Building the Kantorovich potential of six dipoles on 13 sites of a triangular lattice

A finite lattice model has six dipoles, at most one per site. Along two unit vectors at 60°, the sites are A (2,0), B (3,0), C (4,0), D (1,1), E (3,1), F (4,1), G (1,2), H (2,2), J (3,2), K (0,3), L (1,3), M (2,3), P (3,3):

   A B C
  D   E F
   G H J
  K L M P

The dipolar pair energy 200/r³ is rounded to w = 200, 38, 25, 11, 7, 5, 4 at squared distances r² = 1, 3, 4, 7, 9, 12, 13. The mean occupations are ρ = A 0.2, B 0.5, C 0.7, D 0.4, E 0.7, F 0.4, G 0.2, H 0.5, J 0.7, K 0.4, L 0.2, M 0.7, P 0.4. A plan is a mixture of configurations (lists of occupied sites) with these means, and V is the least mean repulsion of any plan. No quantum state with these occupations has less.

The pair energies are
    B   C   D   E   F   G   H   J   K   L   M   P
A 200  25 200  38  11  38  25  11  11  11   7   4
B     200  38 200  38  25  38  25   7  11  11   7
C          11 200 200  11  25  38   4   7  11  11
D              25   7 200  38  11  38  25  11   5
E                 200  38 200 200  11  25  38  25
F                      11  38 200   5  11  25  38
G                         200  25 200 200  38  11
H                             200  38 200 200  38
J                                  11  38 200 200
K                                     200  25   7
L                                         200  25
M                                             200

Given any potential u on the sites, call a configuration's repulsion minus its sum of u its net energy. If c is the lowest of the 1716 net energies, averaging gives V ≥ c + Σ u_i ρ_i. Start from the Hartree potential Σ_{j≠i} w_ij ρ_j, rounded: u = A 269, B 407, C 386, D 184, E 631, F 502, G 407, H 602, J 603, K 160, L 441, M 433, P 356. The lowest is BDFHLP, with c = 557 − 407 − 184 − 502 − 602 − 441 − 356 = −1935, so V ≥ −1935 + 2645.8 = 710.8.

If every lowest configuration has at most k dipoles in a set S, but ρ(S) > k, raising u on S by δ gains δ(ρ(S) − k), until a fuller configuration ties. Each step scans many sets for an S with a large gain. It lists the configurations that are lowest, then one that ties with them soonest and its present net energy.
1. S = BCDEHJKM has ρ = 4.6 but gets 3 from BDFHLP. BDFHKM has 5 there, at 557 − 407 − 184 − 502 − 602 − 160 − 433 = −1731, so δ = 204/2 = 102. Now u = (269, 509, 488, 286, 733, 502, 407, 704, 705, 262, 441, 535, 356), c = −2241, V ≥ 874.
2. S = CEFHJKLMP has ρ = 4.7 but gets 4 from BDFHKM, BDFHLP. BEFHKP has 5 there, at 890 − 509 − 733 − 502 − 704 − 262 − 356 = −2176, so δ = 65. Now u = (269, 509, 553, 286, 798, 567, 407, 769, 770, 327, 506, 600, 421), c = −2501, V ≥ 919.5.
3. S = ABCDEFHJMP has ρ = 5.2 but gets 5 from BDFHKM, BDFHLP, BEFHKP. BCDHJM has 6 there, at 1057 − 509 − 553 − 286 − 769 − 770 − 600 = −2430, so δ = 71. Now u = (340, 580, 624, 357, 869, 638, 407, 840, 841, 327, 506, 671, 492), c = −2856, V ≥ 933.7.
4. S = ABCEFGJLMP has ρ = 4.7 but gets at most 4 from BCDHJM, BDFHKM, BDFHLP, BEFHKP. ACEGJM has 6 there, at 918 − 340 − 624 − 869 − 407 − 841 − 671 = −2834, so δ = 22/2 = 11. Now u = (351, 591, 635, 357, 880, 649, 418, 840, 852, 327, 517, 682, 503), c = −2900, V ≥ 941.4.
5. S = BCEFJMP has ρ = 4.1 but gets at most 4 from ACEGJM, BCDHJM, BDFHLP, BEFHKP. BEFHMP has 5 there, at 1296 − 591 − 880 − 649 − 840 − 682 − 503 = −2849, so δ = 51. Now u = (351, 642, 686, 357, 931, 700, 418, 840, 903, 327, 517, 733, 554), c = −3104, V ≥ 946.5.
6. S = CF has ρ = 1.1 but gets 1 from ACEGJM, BCDHJM, BEFHKP, BEFHMP. BCFHMP has 2 there, at 1080 − 642 − 686 − 700 − 840 − 733 − 554 = −3075, so δ = 29. Now u = (351, 642, 715, 357, 931, 729, 418, 840, 903, 327, 517, 733, 554), c = −3133, V ≥ 949.4.
7. S = FJ has ρ = 1.1 but gets 1 from ACEGJM, BCDHJM, BCFHMP, BEFHKP, BEFHMP. BDFHJM has 2 there, at 1080 − 642 − 357 − 729 − 840 − 903 − 733 = −3124, so δ = 9. Now u = (351, 642, 715, 357, 931, 738, 418, 840, 912, 327, 517, 733, 554), c = −3142, V ≥ 950.3.
8. S = L has ρ = 0.2 but gets none from ACEGJM, BCDHJM, BCFHMP, BDFHJM, BEFHKP, BEFHMP. CDEJLP has 1 there, at 846 − 715 − 357 − 931 − 912 − 517 − 554 = −3140, so δ = 2. Now u = (351, 642, 715, 357, 931, 738, 418, 840, 912, 327, 519, 733, 554), c = −3142, V ≥ 950.7.
9. S = KLM has ρ = 1.3 but gets 1 from ACEGJM, BCDHJM, BCFHMP, BDFHJM, BEFHKP, BEFHMP, CDEJLP. CDEJKM has 2 there, at 834 − 715 − 357 − 931 − 912 − 327 − 733 = −3141, so δ = 1. Now u = (351, 642, 715, 357, 931, 738, 418, 840, 912, 328, 520, 734, 554), c = −3143, V ≥ 951.
10. S = ABCFJKL has ρ = 3.1 but gets at most 3 from ACEGJM, BCDHJM, BCFHMP, BDFHJM, BEFHKP, BEFHMP, CDEJKM, CDEJLP. BCHJKP has 4 there, at 849 − 642 − 715 − 840 − 912 − 328 − 554 = −3142, so δ = 1. Now u = (352, 643, 716, 357, 931, 739, 418, 840, 913, 329, 521, 734, 554), c = −3146, V ≥ 951.1.
11. S = BELM has ρ = 2.1 but gets at most 2 from ACEGJM, BCDHJM, BCFHMP, BCHJKP, BDFHJM, BEFHKP, CDEJKM, CDEJLP. BEFHMP has 3 there, at 1296 − 643 − 931 − 739 − 840 − 734 − 554 = −3145, so δ = 1. Now u = (352, 644, 716, 357, 932, 739, 418, 840, 913, 329, 522, 735, 554), c = −3148, V ≥ 951.2.
12. S = ABCFJKL has ρ = 3.1 but gets at most 3 from ACEGJM, BCDHJM, BCFHMP, BDFHJM, BEFHKP, BEFHMP, CDEJKM, CDEJLP. ACEJKM has 4 there, at 830 − 352 − 716 − 932 − 913 − 329 − 735 = −3147, so δ = 1. Now u = (353, 645, 717, 357, 932, 740, 418, 840, 914, 330, 523, 735, 554), c = −3151, V ≥ 951.3.
13. S = BELM has ρ = 2.1 but gets at most 2 from ACEGJM, ACEJKM, BCDHJM, BCFHMP, BCHJKP, BDFHJM, BEFHKP, CDEJKM, CDEJLP. BEFHMP has 3 there, at 1296 − 645 − 932 − 740 − 840 − 735 − 554 = −3150, so δ = 1. Now u = (353, 646, 717, 357, 933, 740, 418, 840, 914, 330, 524, 736, 554), c = −3153, V ≥ 951.4.
14. S = BCFGJKL has ρ = 3.1 but gets at most 3 from ACEGJM, ACEJKM, BCDHJM, BCFHMP, BDFHJM, BEFHKP, BEFHMP, CDEJKM, CDEJLP. BCHJKP has 4 there, at 849 − 646 − 717 − 840 − 914 − 330 − 554 = −3152, so δ = 1. Now u = (353, 647, 718, 357, 933, 741, 419, 840, 915, 331, 525, 736, 554), c = −3156, V ≥ 951.5.
15. S = BELM has ρ = 2.1 but gets at most 2 from ACEGJM, ACEJKM, BCDHJM, BCFHMP, BCHJKP, BDFHJM, BEFHKP, CDEJKM, CDEJLP. BEFHMP has 3 there, at 1296 − 647 − 933 − 741 − 840 − 736 − 554 = −3155, so δ = 1. Now u = (353, 648, 718, 357, 934, 741, 419, 840, 915, 331, 526, 737, 554), c = −3158, V ≥ 951.6.
16. S = BCFGJKL has ρ = 3.1 but gets at most 3 from ACEGJM, ACEJKM, BCDHJM, BCFHMP, BDFHJM, BEFHKP, BEFHMP, CDEJKM, CDEJLP. BCHJKP has 4 there, at 849 − 648 − 718 − 840 − 915 − 331 − 554 = −3157, so δ = 1. Now u = (353, 649, 719, 357, 934, 742, 420, 840, 916, 332, 527, 737, 554), c = −3161, V ≥ 951.7.
17. S = BELM has ρ = 2.1 but gets at most 2 from ACEGJM, ACEJKM, BCDHJM, BCFHMP, BCHJKP, BDFHJM, BEFHKP, CDEJKM, CDEJLP. BEFHKM has 3 there, at 1074 − 649 − 934 − 742 − 840 − 332 − 737 = −3160, so δ = 1. Now u = (353, 650, 719, 357, 935, 742, 420, 840, 916, 332, 528, 738, 554), c = −3163, V ≥ 951.8.
18. S = BCFGJKL has ρ = 3.1 but gets at most 3 from ACEGJM, ACEJKM, BCDHJM, BCFHMP, BDFHJM, BEFHKM, BEFHKP, BEFHMP, CDEJKM, CDEJLP. BCHJKM has 4 there, at 1033 − 650 − 719 − 840 − 916 − 332 − 738 = −3162, so δ = 1. Now u = (353, 651, 720, 357, 935, 743, 421, 840, 917, 333, 529, 738, 554), c = −3166, V ≥ 951.9.

The lowest configurations can now be mixed into ρ, and such a plan attains the bound:
probability | configuration | repulsion | sum of u
0.2 | ACEGJM | 918 | 4084
0.2 | BEFHKM | 1074 | 4240
0.2 | CDEJLP | 846 | 4012
0.1 | BCFHMP | 1080 | 4246
0.1 | BCHJKP | 849 | 4015
0.1 | BDFHJM | 1080 | 4246
0.1 | CDEJKM | 834 | 4000
Hence V = 0.2·918 + 0.2·1074 + 0.2·846 + 0.1·1080 + 0.1·849 + 0.1·1080 + 0.1·834 = 951.9, which is 371.18 below the mean field, Σ_{i<j} w_ij ρ_i ρ_j = 1323.08. Relative to that 371.18, the gap was 65% initially, 2.8% after step 4, 0.24% after step 9, 0.11% after step 14 and 0.027% after step 17.

A state with this density exceeds V by its mean net energy above c. The next configurations are BEFHMP (1 above), BFHJKM (5 above), BCFHJM (6 above), BCFHKM (6 above), BCDFHM (8 above) and BEFHLP (8 above). So any state with this density, quantum or classical, whose repulsion is at most 952 has at least 90% of its probability on the eleven lowest ones.